The electric field gradient at Cl in GeCl₂ from density matrices under an energy cap

GeCl₂ lies in the yz plane, with z pointing from Ge along the bisector of its two equal bonds. It has Ge–Cl = 2.21 Å and ∠ClGeCl = 101°. Ĥ is the Coulomb Hamiltonian of 10 electrons (56 more are frozen) in 8 orbitals: 14a₁² 5b₁² 3a₂² 10b₂² 15a₁² of Hartree–Fock (RHF) in cc-pVDZ, and the 3 virtual combinations closest to the STO-3G space. Its rounded integrals define a finite-basis problem, not the continuum one. Energies are in mEh, with totals counted from E(RHF) = −2994.431 Eh. The Fock levels are 14a₁ −497 (88% on Cl), 5b₁ −486 (90% on Cl), 3a₂ −460 (100% on Cl), 10b₂ −448 (100% on Cl), 15a₁ −390 (52% on Ge), 6b₁ 55 (91% on Ge), 11b₂ 213 (76% on Ge) and 16a₁ 215 (69% on Ge). Percentages are uncertified weights of orbitals on sets of like atoms and, below, of vectors in excitations i → a of the RHF determinant (only the largest are listed).

ψ is the lowest of 318 ¹A₁ states (in C₂v), and A is the electric field gradient at Cl, Σq(3x² − r²)/r⁵ over all other charges q, about that nucleus, averaged over the 2 such atoms (in a.u.). Operators are projected on these states. Enclose ⟨A⟩ in ψ by semidefinite programs over the 319 elements of the one- and two-electron density matrices, given the electron number N, the spin S and an upper bound U on the energy. Bounds are rounded outwards. Widths are taken from the printed bounds; other table entries, intermediate steps and diagnostics use unrounded values.

The one-electron matrix of A has the rounded eigenvalues −2.61, −2.48, 0.01 (×2), 0.56, 1.18, 1.31, 1.32, and the nuclei and frozen electrons add 2.94. Filling the unrounded ones from either end with 5 pairs gives A₋ = −6.1 ≤ A ≤ A₊ = 11.8. Shell by shell, RHF gives 2.940 (nuclei and frozen electrons) + 2×1.059 (14a₁) − 2×2.211 (5b₁) − 2×2.481 (3a₂) + 2×1.317 (10b₂) + 2×0.679 (15a₁) ≈ −0.33. Every state has ⟨O†O⟩ ≥ 0 for O ~ aa (D), a†a† (Q) and a†a (G), and ⟨O†O + OO†⟩ ≥ 0 for aaa (T1) and a†aa (T2). For O ~ a†a that keep its spin and spatial symmetry, the eigenstate ψ also obeys 5 Brillouin equations ⟨[Ĥ, O]⟩ = 0 (B) and, being the lowest, stability, ⟨[O†, [Ĥ, O]]⟩ ≥ 0 (St). So ⟨A⟩ lies between the extremes of A over all density matrices that pass these tests and have ⟨Ĥ⟩ ≤ U; no gap is needed. With U = −16.97, from full CI, verified dual solutions give these intervals, whose widths are in units of 0.138, the distance from RHF's −0.333 to the uncertified true −0.195:
conditions | largest block | seconds | energy ≥ | ⟨A⟩ | width
D and occupations ≤ 2 | 13 | 0.30 | −4597 | [−5.6, 11.8] | 130
DQ | 13 | 0.32 | −56 | [−1.0, 2.1] | 22
DQG | 18 | 0.68 | −18.3 | [−0.41, 0.05] | 3.3
DQG + B | 18 | 0.49 | −18.3 | [−0.28, −0.09] | 1.4
DQG + T1 + T2 | 132 | 9.1 | −17.010 | [−0.234, −0.155] | 0.57
DQG + T1 + T2 + B | 132 | 10 | −17.010 | [−0.209, −0.179] | 0.22

B removes 59% of the DQG width. It cannot raise the energy bound, since the relaxed set is closed under orbital rotations. T1 and T2 take the distance from that bound to U from 1.33 to 0.04, for which a square-root law predicts a width of 0.46×√(0.04/1.33) ≈ 0.080; it is 0.079. Keeping occupations between 0 and 2, DQG + B gives [−0.32, −0.04] without D, [−0.33, 0.14] without Q and [−0.6, 1.7] without G.

On states of this N and S, with the squares O†O sorted by O's spin, the DQG certificates read, with rounded multipliers, A + 0.41 ⪰ 0.0823(U − Ĥ) + squares, whose mean in ψ includes 40% from singlet G, 26% from triplet G and 19% from singlet Q; and 0.05 − A ⪰ 0.0917(U − Ĥ) + squares, whose mean in ψ includes 42% from singlet G, 26% from triplet G and 17% from singlet Q. DQG's extreme one-electron density matrices (uncertified) differ most in:
element | of A | at the minimum | in ψ | at the maximum
5b₁–6b₁ | 0.94 | −0.020 | 0.054 | 0.136
15a₁–16a₁ | 0.52 | −0.007 | 0.031 | 0.070
14a₁–16a₁ | 0.36 | −0.034 | −0.008 | 0.012
5b₁ | −2.21 | 1.995 | 1.993 | 1.981
The minimum has |⟨[Ĥ, O]⟩| = 44 for the rotation of 5b₁ into 6b₁, and a violated doublet T2 condition, led by a†(16a₁) a(11b₂) a(15a₁). The maximum has |⟨[Ĥ, O]⟩| = 45 for the rotation of 5b₁ into 6b₁, and a violated doublet T2 condition, led by a†(16a₁) a(11b₂) a(15a₁).

Looser caps give these intervals, beside the extremes over genuine states under the same cap:
cap U | all ¹A₁ states (uncertified) | DQG | DQG + B | DQG + B + St
none | – | [−6.1, 11.8] | [−5.8, 11.8] | [−4.2, 11.8]
0 (RHF) | [−0.9, 0.7] | [−1.0, 0.8] | [−0.48, 0.25] | [−0.48, 0.25]
−16.5 (CISD) | [−0.33, −0.06] | [−0.44, 0.09] | [−0.29, −0.07] | [−0.29, −0.07]
−16.97 (full CI) | [−0.212, −0.178] | [−0.41, 0.05] | [−0.28, −0.09] | [−0.28, −0.09]

Under the RHF and CISD caps, DQG + B gives a narrower interval than perfect knowledge of which density matrices belong to states would. With no cap, B and St leave 89% of DQG's interval, and B alone 98%. The RHF value, −0.332999, is first excluded by DQG + B, and DQG + T1 + T2 + B proves that correlation in this space raises ⟨A⟩ by 0.123 to 0.154 a.u. ⟨A⟩ is negative, as DQG + B is the first to prove.